Local energies of the spin-½ Ising comb with a field along x

Each cell n ∈ ℤ has spins aₙ and bₙ of length ½ (ħ = 1), and

H = Σₙ [aᶻₙaᶻₙ₊₁ + 1.5 aᶻₙbᶻₙ − 0.5 (aˣₙ + bˣₙ)].

Bound the ground-state energy per cell, e, by Barta's inequality with Jastrow functions.

Bounds are rounded outwards (lower ones down, upper ones and ⟨H⟩ up). Gaps come from the printed bounds.

No off-diagonal element in the z basis is positive. The ground state is then nonnegative, so for any ψ > 0, e is an average of the local energy Hψ/ψ per cell over configurations, and at least its minimum. A pattern lists the sites in the order a₁, b₁, a₂, … and repeats.

For ψ = 1 the local energy is 0.125 on ↑↑, −0.625 on ↑↓, −0.25 on ↑↑↑↓, −0.75 on ↑↑↓↑, −1.125 on ↑↓↓↑ and −23/24 on ↑↓↑↓↓↑, and a search of all patterns finds nothing lower than −1.125.

For ψ = Πₙ u^(2 aᶻₙbᶻₙ) v^(2 bᶻₙaᶻₙ₊₁), lowering aᶻₙ multiplies ψ by u^(−2bᶻₙ) v^(−2bᶻₙ₋₁); lowering bᶻₙ, by u^(−2aᶻₙ) v^(−2aᶻₙ₊₁) (with the values before the move).

pattern | local energy | at u = 3/4, v = 3/2
↑↑ | 0.625 − 0.5u⁻¹v⁻¹ | 0.1806
↑↓ | −0.125 − 0.5uv | −0.6875
↑↑↑↓ | 0.25 − 0.125(u⁻¹v⁻¹ + u⁻¹v + uv⁻¹ + uv) | −0.3142
↑↑↓↑ | −0.25 − 0.125(u⁻¹v⁻¹ + u⁻¹v + uv⁻¹ + uv) | −0.8142
↑↑↓↓ | 0.125 − 0.5u⁻¹v | −0.8750
↑↓↓↑ | −0.625 − 0.5uv⁻¹ | −0.8750

Each piece of the local energy depends on at most three consecutive spins, so a configuration is a path through overlapping words, and the lowest is a cycle. The table shows a few, including the lowest from a search of them all, the pattern ↑↑↓↓, so e ≥ −0.875.

For ψ = Πₙ u^(2 aᶻₙbᶻₙ) v^(2 aᶻₙaᶻₙ₊₁) w^(2 bᶻₙaᶻₙ₊₁) t^(2 bᶻₙbᶻₙ₊₁), lowering aᶻₙ multiplies ψ by u^(−2bᶻₙ) v^(−2aᶻₙ₋₁ − 2aᶻₙ₊₁) w^(−2bᶻₙ₋₁); lowering bᶻₙ, by u^(−2aᶻₙ) w^(−2aᶻₙ₊₁) t^(−2bᶻₙ₋₁ − 2bᶻₙ₊₁).

pattern | local energy | at u = 7/12, v = 11/16, w = 4/3, t = 13/14
↑↑ | 0.625 − 0.25(u⁻¹v⁻²w⁻¹ + u⁻¹w⁻¹t⁻²) | −0.4278
↑↓ | −0.125 − 0.25(uv⁻²w + uwt⁻²) | −0.7619
↑↑↑↓ | 0.25 − 0.125(u⁻¹v⁻²w + u⁻¹w⁻¹t² + uv⁻²w⁻¹ + uwt²) | −0.6926
↑↑↓↑ | −0.25 − 0.125(u⁻¹wt⁻² + u⁻¹v²w⁻¹ + uw⁻¹t⁻² + uv²w) | −0.7667
↑↓↓↑ | −0.625 − 0.25(uw⁻¹t² + uv²w⁻¹) | −0.771005
↑↑↓↑↓↓↑↓ | −0.25(u⁻¹w + uw) | −0.7659

With words of five spins, the search finds no cycle below the pattern ↑↓↓↑, so e ≥ −0.7711.

A matrix-product state of bond dimension 16 gives e ≤ −0.7432. Each row below optimizes one factor for every product of z components of its type and of even degree. Distances count places in the order above. The factors printed above were simplified, so a row of the same type can do better. A gap is the distance to −0.7432 as a fraction of |e| ≈ 0.7432.

products | factors | e ≥ | gap | some lowest patterns | ⟨H⟩ in ψ | time
pairs, distance ≤ 1 | 2 | −0.875 | 18% | ↑↑↓↓, ↑↓↓↑ | −0.597 | 0.01 s
pairs, distance ≤ 2 | 4 | −0.770 | 3.6% | ↓↑, ↑↑↓↑, ↑↓↓↑ | −0.699 | 0.02 s
pairs, distance ≤ 3 | 6 | −0.764 | 2.8% | ↑↓, ↓↑, ↑↑↓↑ | −0.710 | 0.04 s
pairs, distance ≤ 4 | 8 | −0.759 | 2.1% | ↑↑↓↓, ↑↓↓↑, ↑↑↓↑↑↓↑↑↓↓ | −0.713 | 0.05 s
pairs, distance ≤ 5 | 10 | −0.758 | 2.0% | ↑↑↓↑, ↑↑↓↓, ↑↓↓↑ | −0.715 | 0.1 s
pairs, distance ≤ 6 | 12 | −0.757 | 1.9% | ↑↑↓↑, ↑↑↓↓, ↑↓↓↑ | not computed | 0.3 s
degree ≤ 4, distance ≤ 3 | 8 | −0.760 | 2.3% | ↑↑, ↑↓, ↑↑↑↓ | −0.713 | 0.06 s
degree ≤ 4, distance ≤ 4 | 16 | −0.7497 | 0.87% | ↑↓, ↑↓↓↑, ↑↑↓↓↑↓ | −0.724 | 0.1 s

So local energies and that state give −0.7497 ≤ e ≤ −0.7432. The lower bound comes from the optimized factors of the row “degree ≤ 4, distance ≤ 4”, by a separate certificate that is not printed. For comparison, locally translation-invariant density matrices on seven spins give e ≥ −0.7450 (0.4 s), a gap of 0.0018, which is 3.6 times narrower than the 0.0065 of local energies. Altogether, with those density matrices, −0.7450 ≤ e ≤ −0.7432.